15 free fermions in a floor plan of eleven rectangles

· A B C D · ·
E F G H I J K

The lettered columns are 2, 3, 1, 1, 1, 3 and 1 wide, and the rows, from the top, 2 and 3 high. Spinless fermions fill the lowest 15 levels λₙ of the continuum −∇² in their union, which has hard walls. Bound each level and the total energy. Which particle numbers close a shell?

Bounds, including those on the gaps between levels, are rounded outwards (lower ones down, upper ones up). Gaps and percentages come from the printed bounds.

With area 48, the Li–Yau bound on the sum is 2π×15²/48 ≥ 29.45. Cutting the region into rectangles, and freeing each side that isn't entirely wall, lowers every level. A rectangle's levels are π² times the sum of (half-waves/length)² along x and y:

piece | size | hard on | levels/π²
ABCDFGHI | 6×5 | bottom, top | 0 + (1/5)² = 1/25; (1/6)² + (1/5)² = 61/900; (1/3)² + (1/5)² = 34/225; 0 + (2/5)² = 4/25; (1/6)² + (2/5)² = 169/900; (1/3)² + (2/5)² = 61/225; (1/2)² + (1/5)² = 29/100; 0 + (3/5)² = 9/25; (1/6)² + (3/5)² = 349/900; (1/2)² + (2/5)² = 41/100; (1/3)² + (3/5)² = 106/225; too high: (2/3)² + (1/5)² = 109/225
E | 2×3 | left, bottom, top | (1/4)² + (1/3)² = 25/144; too high: (1/4)² + (2/3)² = 73/144
JK | 4×3 | right, bottom, top | (1/8)² + (1/3)² = 73/576; (3/8)² + (1/3)² = 145/576; (1/8)² + (2/3)² = 265/576; too high: (5/8)² + (1/3)² = 289/576

Hard partitions raise every level:

piece | size | levels/π²
ABCDFGHI | 6×5 | (1/6)² + (1/5)² = 61/900; (1/3)² + (1/5)² = 34/225; (1/6)² + (2/5)² = 169/900; (1/3)² + (2/5)² = 61/225; (1/2)² + (1/5)² = 29/100; (1/6)² + (3/5)² = 349/900; (1/2)² + (2/5)² = 41/100; (1/3)² + (3/5)² = 106/225; (2/3)² + (1/5)² = 109/225; (2/3)² + (2/5)² = 136/225; (1/2)² + (3/5)² = 61/100; too high: (1/6)² + (4/5)² = 601/900
E | 2×3 | (1/2)² + (1/3)² = 13/36; too high: (1/2)² + (2/3)² = 25/36
JK | 4×3 | (1/4)² + (1/3)² = 25/144; (1/2)² + (1/3)² = 13/36; (1/4)² + (2/3)² = 73/144; too high: (3/4)² + (1/3)² = 97/144

Crouzeix–Raviart levels μₙ on triangles of diameter at most h give 1/λₙ ≤ 1/μₙ + (0.1893h)² (Liu). This proves λ₁₇ ≥ 5.82, which lets the Lehmann–Goerisch method turn 16 piecewise polynomial Ritz functions into lower bounds. Level by level, there are four lower bounds and two upper ones:

n | ≥ cut | ≥ enclosing 12×5 box | ≥ Liu | ≥ Lehmann | ≤ Ritz | ≤ partitioned
1 | 0.394 | 0.463 | 0.595 | 0.59794 | 0.59795 | 0.669
2 | 0.668 | 0.668 | 1.098 | 1.10709 | 1.10710 | 1.492
3 | 1.250 | 1.011 | 1.447 | 1.45573 | 1.45574 | 1.714
4 | 1.491 | 1.491 | 1.761 | 1.77109 | 1.77110 | 1.854
5 | 1.579 | 1.647 | 1.995 | 2.01150 | 2.01152 | 2.676
6 | 1.713 | 1.853 | 2.280 | 2.29791 | 2.29793 | 2.863
7 | 1.853 | 2.108 | 2.829 | 2.85740 | 2.85741 | 3.565
8 | 2.484 | 2.195 | 3.057 | 3.08996 | 3.08997 | 3.565
9 | 2.675 | 2.675 | 3.697 | 3.74129 | 3.74135 | 3.828
10 | 2.862 | 2.862 | 3.849 | 3.89622 | 3.89625 | 4.047
11 | 3.553 | 3.292 | 4.070 | 4.13783 | 4.13789 | 4.650
12 | 3.827 | 3.621 | 4.282 | 4.34086 | 4.34092 | 4.782
13 | 4.046 | 3.753 | 4.711 | 4.77808 | 4.77821 | 5.004
14 | 4.540 | 3.827 | 5.025 | 5.11533 | 5.11558 | 5.966
15 | 4.649 | 4.046 | 5.202 | 5.28414 | 5.28454 | 6.021

Below, bracketing sums the cut and partitioned columns, and the finer Liu row and the last row sum theirs. The other rows are separate runs. Rows with a polynomial degree use Lehmann–Goerisch and Ritz, on meshes that are plain or graded towards the re-entrant corners. Liu's totals are compared with the last upper bound.

method | size | total ≥ | total ≤ | gap/upper | time
bracketing | 3 and 3 pieces | 37.5 | 52.7 | 29% | –
Liu, h = 1.0 | 456 edges | 39.11 | – | 16% | 70 ms
Liu, h = 0.25 | 7584 edges | 45.89 | – | 1.3% | 1.4 s
degree 2 | 137 functions | no bound, as Ritz value 16 is 5.902 | 48.28 | – | 10 ms
degree 3 | 325 functions | 45.5 | 46.7 | 2.6% | 40 ms
degree 3, graded | 529 functions | 45.90 | 46.61 | 1.5% | 60 ms
degree 5, graded | 2101 functions | 46.4823 | 46.4835 | 0.0026% | 0.2 s

With λ₁₆ ≥ 5.50571, the lower bounds' mean spacing is 0.327. The widest proved gaps follow eight particles (at least 0.651, or 2.0 spacings), six particles (at least 0.559, or 1.7 spacings) and one particle (at least 0.509, or 1.6 spacings). Even the narrowest, after nine particles, is at least 0.15, so all 15 levels are simple.